Freezing one spin at a time: a lower bound for an 11-site piece of the triangular lattice in the Hubbard model

The sites, with one orbital each, lie on a triangular grid:

   1   2   3
 4   5   6   7   8
       9  10  11

The 20 nearest-neighbour bonds are 1–2–3, 4–5–6–7–8, 9–10–11, 1–4, 1–5, 2–5, 2–6, 3–6, 3–7, 5–9, 6–9, 6–10, 7–10, 7–11 and 8–11. The Hamiltonian is H = −t Σ hᵢⱼ + U Σ nᵢ↑nᵢ↓, where hᵢⱼ = Σσ (c†ᵢσ cⱼσ + h.c.) hops along a bond. Here t = −1 and U = 6, so energies are in units of |t|.

We bound E₀, the lowest energy of this finite lattice model with 10 electrons, from below using only 11×11 matrices.

Bounds are rounded outwards (lower ones down, upper ones up), unless marked “about”. Gaps and percentages come from the printed numbers.

The one-electron levels are −2.1974, −2, −1.5445, −1.2834, −1.1580, −0.4159, −0.2854, 1.0719, 1.1997, 2.5690 and 4.0442, so 10 free electrons close a shell below a gap of 0.7421. Minimizing the one-body part and the interaction separately gives about −16.37. From above, the best determinant found, which breaks spin symmetry with |n↑ − n↓| up to 0.89, gives −6.242 and a Lanczos vector of spin 0 over 213,444 determinants gives E₀ ≤ −7.687, a correlation energy of 1.445.

Every multiplet has a state with five electrons of each spin. Write H = H↑ + H↓, where H↑ has the up spins' one-body terms and half of the interaction. The down electrons don't move in H↑ (a Falicov–Kimball model), so its minimum is found by freezing them on five sites, raising those by 3, and filling the lowest five levels. H↓ has the same minimum. There are 462 patterns, in 236 symmetry classes, and all were bounded in interval arithmetic in 0.01 s. These are the lowest eight and the highest two. A bond is cut if just one of its ends holds a frozen electron.

frozen on | equivalent patterns | bonds cut | moving electrons there | energy ≥
{1, 4, 8, 9, 10} | 2 | 10 | 0.51 | −5.0748
{2, 3, 4, 8, 9} | 2 | 12 | 0.54 | −5.0579
{1, 3, 4, 8, 10} | 2 | 12 | 0.54 | −5.0192
{1, 3, 4, 8, 11} | 2 | 9 | 0.45 | −4.9955
{1, 3, 4, 5, 8} | 2 | 9 | 0.50 | −4.9088
{1, 3, 4, 8, 9} | 2 | 11 | 0.56 | −4.9052
{1, 2, 4, 8, 9} | 2 | 10 | 0.46 | −4.8913
{2, 3, 4, 8, 10} | 2 | 13 | 0.62 | −4.8488
{3, 5, 6, 7, 9} | 1 | 10 | 0.56 | −3.5284
{2, 3, 5, 6, 7} | 2 | 9 | 0.60 | −3.4946

With {1, 4, 8, 9, 10} frozen, the filled levels are −1.876, −1.699, −0.907, −0.487 and −0.106, and the next is 1.730. Before rounding, the filled levels add up to the table's first energy, so E₀ ≥ 2×(−5.0748) = −10.1496. That closes 72% of the distance from −16.37 to the upper bound and leaves 170% of the correlation energy.

Nothing yet makes the frozen and the moving electrons share one density, as the two spins do at Sᶻ = 0 in any multiplet. Adding Σ wᵢ(nᵢ↑ − nᵢ↓) to H↑ and subtracting it from H↓ leaves H unchanged, and keeps the halves mirror images. A moving electron now pays wᵢ and a frozen one −wᵢ. The table gives mean densities per spin and site for the pattern above, each rounded on its own, and tuned values of w, with w₁ = 0.

equivalent sites | frozen | moving | trial state | w
1, 11 | 1/2 | 0.47 | 0.46 | 0
2, 10 | 1/2 | 0.44 | 0.43 | 0.01
3, 9 | 1/2 | 0.38 | 0.44 | −0.04
4, 8 | 1 | 0.08 | 0.48 | −0.08
5, 7 | 0 | 0.79 | 0.44 | 0.12
6 | 0 | 0.69 | 0.47 | 0.18

lowest patterns now | bonds cut | filled levels' sum ≥ | Σw over the pattern | energy ≥
{1, 3, 4, 5, 8} | 9 | −4.6960 | −0.08 | −4.6160
{2, 3, 4, 6, 9} | 10 | −4.5847 | 0.03 | −4.6147
{1, 3, 5, 6, 9} | 10 | −4.3943 | 0.22 | −4.6143
{1, 3, 4, 6, 9} | 11 | −4.5896 | 0.02 | −4.6096
{1, 4, 8, 9, 10} | 10 | −4.7992 | −0.19 | −4.6092
{2, 4, 5, 6, 10} | 11 | −4.3674 | 0.24 | −4.6074

So E₀ ≥ 2×(−4.6160) = −9.2320, and the gap shrinks by 37%, to 107% of the correlation energy. For other U and electron numbers N the same steps give:

U | N | a lowest pattern at w = 0 | bonds cut | E₀ ≥ | with tuned w | E₀ ≤ (determinant)
−4 | 10 | {1, 5, 6, 7, 11} | 14 | −29.890 | −29.165 | −27.361
0.5 | 10 | {2, 3, 4, 8, 10} | 13 | −15.515 | −15.235 | −15.171
2 | 10 | {2, 3, 4, 8, 9} | 12 | −13.358 | −12.604 | −11.638
4 | 10 | {2, 3, 4, 8, 9} | 12 | −11.419 | −10.499 | −7.941
8 | 10 | {1, 4, 8, 9, 10} | 10 | −9.308 | −8.468 | −5.431
16 | 10 | {1, 3, 4, 8, 11} | 9 | −7.969 | −7.190 | −4.402
6 | 4 | {4, 8} | 4 | −8.147 | −7.699 | −7.025
6 | 6 | {1, 4, 9} | 6 | −10.573 | −10.004 | −8.599
6 | 8 | {1, 4, 8, 11} | 6 | −12.233 | −11.010 | −8.389
6 | 12 | {1, 3, 5, 8, 9, 10} | 14 | −4.164 | −4.041 | −1.328
6 | 14 | {1, 3, 5, 6, 7, 9, 11} | 12 | 4.700 | 5.119 | 7.733
6 | 16 | {1, 2, 3, 5, 6, 7, 9, 10} | 5 | 16.070 | 16.537 | 18.497